Band bottom of a tetragonal array of antidots with space group P4/nmm

A particle in the infinite continuum has H = −∇²/(4π²) + V. The cell is spanned by perpendicular vectors of lengths 1, 1 and 1.25. With centres in fractional coordinates, V = 0.3 in balls of radius 0.3 centred at (1/4, 1/4, 0.05) and (3/4, 3/4, 0.95); and V = 0 elsewhere. Bound its least energy E₀.

Bounds are rounded outwards (lower ones down, upper ones up), and each term in a sum's upper bound is rounded up. Percentage widths come from the printed numbers.

The balls fill f = 2×(4π/3)×0.3³/1.25 ≈ 0.1809557 of the cell. So ⟨V⟩ ≈ 0.0542867, its variance is σ² ≈ 0.013339, and 0 ≤ E₀ ≤ 0.05429. Wave vectors are listed in the reciprocal basis, so exp(2πi G·r) is periodic for integers G = (h, j, l), and |G|² = h² + j² + 0.64l². The ground state is periodic, and every wave but the constant has kinetic energy t = |G|² ≥ 0.64. Temple's bound is ⟨V⟩ − σ²/(0.64 − ⟨V⟩) ≥ 0.0315. Capping all those t at 0.64 lowers H to 0.64 + V minus 0.64 times the projector on the constant. So E is a lower bound if 0.64 + V − E is positive, with harmonic mean at least 0.64. At E = 0.03854 that mean is 1/(0.1809557/0.90146 + 0.8190443/0.60146) ≈ 0.640001.

The Fourier coefficients are V(G) = V f F S, where F = 3(sin x − x cos x)/x³ at x = 2π|G| × radius, and S is the mean of exp(−2πi G·r) over the centres. Let w sum |V(G)|² over a set of equivalent G, so that by Parseval the w total σ². Among the first shells, it vanishes for (1, 0, 0). Off the constant, H ≥ t, so by the Schur complement any E below 0.64 with Σ w/(t − E) ≤ ⟨V⟩ − E is a lower bound. Try E = 0.04505, with F and w calculated from unrounded values:

G | count | t | x | F | S | w | w/(t − 0.04505) ≤
(0, 0, 1) | 2 | 0.64 | 1.51 | 0.790 | 0.951 | 0.0033299 | 0.005597
(1, 0, 1) | 8 | 1.64 | 2.41 | 0.526 | −0.309 | 0.0006236 | 0.000391
(1, 1, 0) | 4 | 2 | 2.67 | 0.448 | −1 | 0.002364 | 0.001210
(0, 0, 2) | 2 | 2.56 | 3.02 | 0.341 | 0.809 | 0.000448 | 0.000179
(1, 1, 1) | 8 | 2.64 | 3.06 | 0.327 | −0.951 | 0.002281 | 0.000880
(1, 0, 2) | 8 | 3.56 | 3.56 | 0.190 | −0.588 | 0.000295 | 0.000084
(2, 0, 0) | 4 | 4 | 3.77 | 0.138 | −1 | 0.000224 | 0.000057

The remaining 0.003774, or 28% of σ², has t ≥ 4.56 and adds at most 0.000836. The total, 0.009234, is under ⟨V⟩ − E ≥ 0.009236, so E₀ ≥ 0.04505, which beats 0.03854.

Now keep all waves below t = Λ, and write [g] for a function's matrix in them. Schur's bound subtracts ([V²] − [V]²)/(Λ − E) from [V]. Capping the kinetic energy at Λ replaces [V] by [1/(Λ + V − E)]⁻¹ − Λ + E, since a positive g is at least [1/g]⁻¹. Either way, E is a lower bound if t plus that matrix has no eigenvalue below E.

waves | Λ | Ritz (upper) | Schur | capped | width/(⟨V⟩ − E₀) | time
1 | 0.640 | 0.055 | 0.032 | 0.038 | 230% | 4 ms
19 | 2.56 | 0.0480 | 0.0457 | 0.0458 | 30% | 6 ms
41 | 4.56 | 0.04709 | 0.04639 | 0.04642 | 9.1% | 8 ms
139 | 9.64 | 0.04702 | 0.04674 | 0.04674 | 3.8% | 30 ms
399 | 18.2 | 0.046927 | 0.046835 | 0.046836 | 1.2% | 0.2 s
1011 | 33.4 | 0.046906 | 0.046870 | 0.046870 | 0.49% | 2.4 s

So 0.046870 ≤ E₀ ≤ 0.046906. The table's percentages take ⟨V⟩ − E₀ as 0.0073807. From 139 waves on, the width falls about as Λ^−1.7. The Ritz state has kinetic energy 0.0066, and 13% of its weight in the balls, which fill 18%.

Second-order perturbation theory has Σw/t ≈ 0.005203 + 0.000380 + 0.001182 + 0.000175 + 0.000864 + 0.000083 + 0.000056, plus at most 0.000828. Its energy, in [0.04551, 0.04635], is provably too low.

At other strengths:

V scaled by | ⟨V⟩ | capped, one wave | E₀ from 399 waves
−1 | −0.05429 | −0.08228 | [−0.06339, −0.06325]
0.25 | 0.01357 | 0.01236 | [0.013068, 0.013076]
1 | 0.05429 | 0.03854 | [0.046836, 0.046927]
4 | 0.21715 | 0.07891 | [0.12863, 0.12951]